Spectral gap of a quantum graph with ten vertices and twelve wires

The wires are BE, CF, CI, DG, EG of length 1; AH, BD, DE of length 2; AB, AC, FG, FJ of length 4. The Hamiltonian is −d²/dx², with ψ continuous and outgoing slopes that add up to zero at each vertex, so λ₁ = 0. Bound the gap λ₂. Does deleting a wire raise it or lower it?

Bounds are rounded outwards (lower ones down, upper ones up). Percentages and ratios come from the printed bounds.

Cutting AH, CI or FJ disconnects the graph, so rearrangement compares it only with an interval of the same length 27 (Nicaise): λ₂ ≥ π²/729 ≥ 0.0135.

From above, take ψ linear on each wire, with A = −1, B = −5, C = 5, D = −5, E = −5, F = 5, G = −4, H = −1, I = 5, J = 10.

wire | ℓ | ∫ψ′² | ∫ψ | ∫ψ²
AB | 4 | 4 | −12 | 124/3
AC | 4 | 9 | 8 | 28
AH | 2 | 0 | −2 | 2
BD | 2 | 0 | −10 | 50
BE | 1 | 0 | −5 | 25
CF | 1 | 0 | 5 | 25
CI | 1 | 0 | 5 | 25
DE | 2 | 0 | −10 | 50
DG | 1 | 1 | −9/2 | 61/3
EG | 1 | 1 | −9/2 | 61/3
FG | 4 | 81/4 | 2 | 28
FJ | 4 | 25/4 | 30 | 700/3
all | 27 | 83/2 | 2 | 1645/3

With its mean removed, λ₂ ≤ (83/2)/(1645/3 − 2²/27) = 2241/29602 ≤ 0.07571.

On all such functions, ∫ψ′² − 0.075∫ψ² has the diagonal (0.75, 1.575, 2.1, 1.875, 2.4, 1.275, 2.1, 0.45, 0.975, 0.15) and the off-diagonals −1.0125 for ℓ = 1, −0.525 for ℓ = 2 and −0.3 for ℓ = 4. Of its pivots 0.750, 1.46, 1.97, 1.68, 1.22, 0.752, −0.670, 0.167, 0.266, 0.00067, one is negative, so these functions' gap exceeds 0.075. The rest of a general ψ vanishes at the vertices, adds its energy without a cross term, and costs at least π²/16. By Cauchy–Schwarz, 1/λ₂ ≤ 1/0.075 + 16/π², so λ₂ ≥ 0.06686. Dividing the wires into equal elements, the same two arguments give:

length | nodes | lower | upper | width/upper | time
1 | 25 | 0.07060 | 0.07112 | 0.73% | 2 ms
1/2 | 52 | 0.07067 | 0.07081 | 0.20% | 3 ms
1/4 | 106 | 0.070693 | 0.070726 | 0.047% | 8 ms
1/8 | 214 | 0.0706976 | 0.0707057 | 0.011% | 30 ms

On a wire of length ℓ, a solution of energy k² is fixed by its end values, which allows an exact count. The number of levels below k² is Σ⌊kℓ/π⌋ plus the number of negative Gaussian pivots of the vertex matrix with diagonal Σ cot kℓ and off-diagonals −1/sin kℓ.

Here every kℓ is below π, so only the pivots count.

k | pivots, A to J | count
0.26589 | 2.81, 5.46, 7.39, 6.36, 4.61, 2.81, −2.48, 0.661, 1.05, 3.5×10⁻⁵ | 1
0.2659 | 2.81, 5.46, 7.39, 6.36, 4.61, 2.81, −2.48, 0.661, 1.05, −8.2×10⁻⁵ | 2

The count alone gives 0.0706974 ≤ λ₂ ≤ 0.0707029, and its lower bound is 5.2 times the first one. The elements' best lower bound is sharper, so in all 0.0706976 ≤ λ₂ ≤ 0.0707029.

Deleting a wire removes both a connection and some length. The same count is repeated for each wire that lies on a loop.

deleted | trial ψ at its vertices | new λ₂ ≥ | new λ₂ ≤ | change of midpoint
FG | 5, −4 | 0.027665 | 0.027666 | −61%
AC | −1, 5 | 0.036203 | 0.036204 | −49%
AB | −1, −5 | 0.036253 | 0.036254 | −49%
DG | −5, −4 | 0.068514 | 0.068515 | −3.1%
EG | −5, −4 | 0.068638 | 0.068639 | −2.9%
BD | −5, −5 | 0.076248 | 0.076249 | +7.8%
BE | −5, −5 | 0.072930 | 0.072931 | +3.2%
CF | 5, 5 | 0.026904 | 0.026905 | −62%
DE | −5, −5 | 0.076061 | 0.076063 | +7.6%

Among these, the largest rise is 7.8%, for BD, and the largest fall is 62%, for CF.